Does a stack of three dielectric layers reflect at every angle up to 45°?

An infinite stack of period 1 has thicknesses d = 0.6, 0.1 and 0.3 and permittivities ε = 10, 16 and 8. Let ν be the period over the vacuum wavelength, and λ = (2πν)². Light that has angle θ in vacuum obeys −(p u′)′ = λ w u, with p = 1 and w = ε − sin²θ for TE waves, or p = 1/ε and w = 1 − sin²θ/ε for TM waves. The first gap runs from ν₁ to ν₂. Is any frequency in it for both polarizations and all θ ≤ 45°?

Bounds are rounded outwards (lower ones down, upper ones up). Percentages come from the printed numbers.

As θ grows w falls, so by min–max every edge rises, and only ν₂ at 0° and ν₁ at 45° matter. At 0° the two polarizations have the same bands, so start there with TE. The edges are the two lowest antiperiodic eigenvalues λⱼ = 1/xⱼ, and by Hadamard's theorem the period's transfer matrix has (2 + tr T)/4 = Π(1 − λxⱼ). A layer with r = d/p, m = wd and φ² = λrm multiplies (u, pu′) by [[cos φ, r sin φ/φ], [−λm sin φ/φ, cos φ]]. The running product T is a power series with exact rational coefficients, shown here cut short and rounded:

through layer | r | m | T₁₁ | T₁₂ | T₂₁ | T₂₂
1 | 0.6 | 6 | 1 − 1.8λ + 0.54λ² | 0.6 − 0.36λ | −6λ + 3.6λ² | 1 − 1.8λ + 0.54λ²
2 | 0.1 | 1.6 | 1 − 2.48λ + 1.0611λ² | 0.7 − 0.59067λ | −7.6λ + 7.0027λ² | 1 − 2.84λ + 1.2867λ²
3 | 0.3 | 2.4 | 1 − 5.12λ + 4.3499λ² | 1 − 1.7307λ | −10λ + 15.979λ² | 1 − 4.88λ + 3.9499λ²

The full, unrounded product has
(2 + tr T)/4 ≈ 1 − 2.5 λ + 2.07493 λ² − 0.686620 λ³ + 0.121539 λ⁴ − 0.0133764 λ⁵ + …

The xⱼ are the Green's operator's eigenvalues, all positive, and Newton's identities give its traces sₙ = Σ xⱼⁿ:
s₁ = Σr Σm/4 = 1×10/4 = 2.5
s₂ ≈ 2.5 s₁ − 2.07493 × 2 ≈ 2.10014
s₃ ≈ 2.5 s₂ − 2.07493 s₁ + 0.686620 × 3 ≈ 2.12289
s₄ ≈ 2.5 s₃ − 2.07493 s₂ + 0.686620 s₁ − 0.121539 × 4 ≈ 2.17998
s₅ ≈ 2.5 s₄ − 2.07493 s₃ + 0.686620 s₂ − 0.121539 s₁ + 0.0133764 × 5 ≈ 2.25013

Since x₁ ≤ s₁, ν₁ ≥ 0.100 (Lyapunov, Krein). The ratio sₙ/sₙ₋₁ bounds x₁ from below, being a weighted mean of the xⱼ. Likewise the roots of (s₃ − xs₂)(s₅ − xs₄) = (s₄ − xs₃)² are Ritz values, and bound x₁ and x₂ from below. From these s₂ to s₅, x² − 1.3649x + 0.34169 ≈ 0, so x₁ ≥ 1.0346 and x₂ ≥ 0.330. Each leaves less of s₅ for the other: x₁⁵ + x₂⁵ ≤ s₅, with x₂ ≤ x₁, gives x₁ ≤ 1.1757 and x₂ ≤ 1.02. The exact traces confirm all four. Without rounding, in terms of ν = 1/(2π√x), and ending at other traces, against a true gap of about 0.01037 (uncertified, from the roots of 2 + tr T):

last trace | ν₁ | ν₂ | share of the gap proved
1 | ≥ 0.100 | ≥ 0.142 | none
2 | [0.132, 0.174] | ≥ 0.157 | none
3 | [0.140, 0.159] | ≥ 0.157 | none
4 | [0.144, 0.157] | [0.157, 0.572] | none
5 | [0.1467, 0.1565] | [0.158, 0.277] | 14.5%
6 | [0.1496, 0.1554] | [0.159, 0.180] | 34.7%
7 | [0.1524, 0.1536] | [0.1620, 0.1650] | 81.0%
8 | [0.15296, 0.15310] | [0.16319, 0.16358] | 97.3%
9 | [0.153019, 0.153033] | [0.163367, 0.163413] | 99.7%

For TM at 45°:

through layer | r | m | T₁₁ | T₁₂ | T₂₁ | T₂₂
1 | 6 | 0.57 | 1 − 1.71λ + 0.48735λ² | 6 − 3.42λ | −0.57λ + 0.3249λ² | 1 − 1.71λ + 0.48735λ²
2 | 1.6 | 0.096875 | 1 − 2.6995λ + 1.1643λ² | 7.6 − 6.6623λ | −0.666875λ + 0.53723λ² | 1 − 2.3688λ + 0.96720λ²
3 | 2.4 | 0.28125 | 1 − 4.6375λ + 3.5638λ² | 10 − 15.182λ | −0.948125λ + 1.5532λ² | 1 − 4.8438λ + 3.8999λ²

The full, unrounded product has
(2 + tr T)/4 ≈ 1 − 2.3703125 λ + 1.865913 λ² − 0.5857933 λ³ + 0.09838695 λ⁴ − 0.01027504 λ⁵ + …

s₁ = Σr Σm/4 = 10×0.948125/4 = 2.3703125
s₂ ≈ 2.3703125 s₁ − 1.865913 × 2 ≈ 1.886555
s₃ ≈ 2.3703125 s₂ − 1.865913 s₁ + 0.5857933 × 3 ≈ 1.806308
s₄ ≈ 2.3703125 s₃ − 1.865913 s₂ + 0.5857933 s₁ − 0.09838695 × 4 ≈ 1.756332
s₅ ≈ 2.3703125 s₄ − 1.865913 s₃ + 0.5857933 s₂ − 0.09838695 s₁ + 0.01027504 × 5 ≈ 1.715941

From these s₂ to s₅, x² − 1.27773x + 0.292409 ≈ 0, so x₁ ≥ 0.97907 and x₂ ≥ 0.298. Then x₁ ≤ 1.11374 and x₂ ≤ 0.961. The exact traces confirm all four. Without rounding, in terms of ν = 1/(2π√x), and ending at other traces, against a true gap of about 0.010148:

last trace | ν₁ | ν₂ | share of the gap proved
1 | ≥ 0.103 | ≥ 0.146 | none
2 | [0.135, 0.179] | ≥ 0.161 | none
3 | [0.144, 0.163] | ≥ 0.161 | none
4 | [0.148, 0.162] | [0.162, 0.593] | none
5 | [0.150, 0.161] | [0.162, 0.292] | 9.85%
6 | [0.1536, 0.1599] | [0.163, 0.186] | 30.5%
7 | [0.1567, 0.1581] | [0.1660, 0.1694] | 77.8%
8 | [0.15732, 0.15748] | [0.16732, 0.16775] | 97.0%
9 | [0.157387, 0.157404] | [0.167516, 0.167567] | 99.6%

So ν₁ at 45° lies in [0.157387, 0.157404] for TM, and nine traces likewise put it in [0.15672, 0.15674] for TE, against [0.163367, 0.163413] for ν₂ at 0°. Hence 0.157404 < ν < 0.163367 is in the gap throughout, which is 58% of the gap proved at 0°.